Sharing out the kinetic energy in H₆⁵⁺ as a piece of the triangular lattice

Nuclei 1–6, each of charge 1, are fixed in the xy plane at (0,2), (1,1), (2,0), (2,2), (3,1) and (4,2), with x in units of 0.5 and y in units of 0.5√3. An electron in ℝ³, at distances r₁, …, r₆ from them, has H = −½Δ − 1/r₁ − … − 1/r₆ in atomic units. How well do fragments of fewer than 6 nuclei bound its ground energy E from below?

Bounds are rounded outwards (lower ones down, upper ones up). Gaps, and the percentages of them closed, come from the printed bounds.

The point group D₃h makes the sites within {1,3,6} and {2,4,5} equivalent. The distances are
site | to 1 | to 2 | to 3 | to 4 | to 5 | to 6
1 | 0 | 1 | 2 | 1 | 1.73 | 2
2 | 1 | 0 | 1 | 1 | 1 | 1.73

If H is an average of Hamiltonians with charges on fewer sites, E is at least the average of their ground energies, since H's ground state is a trial state for each of these fragments. If each fragment's weight is shared among its images under D₃h, it's enough to match the total charges 3 on {1,3,6} and 3 on {2,4,5}. Single atoms do best with charge 6 each and the weights 1/2 and 1/2, which gives E ≥ −18. For more sites, a search with linear programs picks weights, and charges in steps of 0.5. Pairs are certified in spheroidal coordinates, larger fragments by Birman–Schwinger.

With nearest-neighbour pairs:
−½Δ − 3/r₁ − 3/r₂ (sites 1 apart) ≥ −8.199, weight 1
Its images average to H, so E ≥ −8.199.

With all pairs:
−½Δ − 3/r₁ − 3/r₅ (sites 1.73 apart) ≥ −6.425, weight 1
Its images average to H, so E ≥ −6.425.

With triples:
−½Δ − 2.5/r₁ − 2.5/r₃ − 2.5/r₆ (sites 2, 2, 2 apart) ≥ −5.975, weight 2/5
−½Δ − 1.5/r₂ − 1.5/r₄ − 1.5/r₅ (sites 1, 1, 1 apart) ≥ −4.591, weight 2/5
−½Δ − 2/r₂ − 2/r₄ − 2/r₅ ≥ −6.873, weight 1/5
The charges add up: (2/5)(7.5) = 3 on {1,3,6}; (2/5)(4.5) + (1/5)(6) = 3 on {2,4,5}. So E ≥ −(2/5)(5.975) − (2/5)(4.591) − (1/5)(6.873) ≥ −5.601.

With quadruples:
−½Δ − 1.5/r₁ − 1.5/r₂ − 1.5/r₅ − 1.5/r₆ (sites 1, 1.73, 2, 1, 1.73, 1 apart) ≥ −5.275, weight 1
Its images average to H, so E ≥ −5.275.

All 6 nuclei together, with 18 Sturmian shells each, give −5.0983 ≤ E ≤ −5.0972 in 2.1 s. Gaps are measured from −5.0972.
fragments | site sets tried | lower | gap/(−E) | previous gap closed | added time
atoms | 2 | −18 | 253% | – | –
nearest-neighbour pairs | 2 | −8.199 | 61% | 76% | 70 ms
all pairs | 4 | −6.425 | 26% | 57% | 0.2 s
triples | 6 | −5.601 | 9.9% | 62% | 5.1 s
quadruples | 4 | −5.275 | 3.5% | 65% | 13 s

By weight, the chosen pairs are 1.73 apart, against 1.35 over all 15 pairs. Searching again without one pair and its equivalents takes −6.425 to −7.154 for {1,5}. The pair bound lets each fragment choose its own state, with these uncertified moments:
state | ⟨−½Δ⟩ | ⟨1/r⟩ at 1,3,6 | ⟨1/r⟩ at 2,4,5
{1,5}, charges 3, 3 | 4.00 | 1.74 | 1.74
all 6 | 1.5 | 0.879 | 1.32
On average they pay 4.00 of kinetic energy for 10.4 of attraction, where the real state pays 1.5 for 6.6.

The nuclei repel by at least 12.23, so the −8.199 from nearest-neighbour pairs, unlike the atoms' bound, puts this geometry above −0.5, the energy of hydrogen and 5 distant bare nuclei.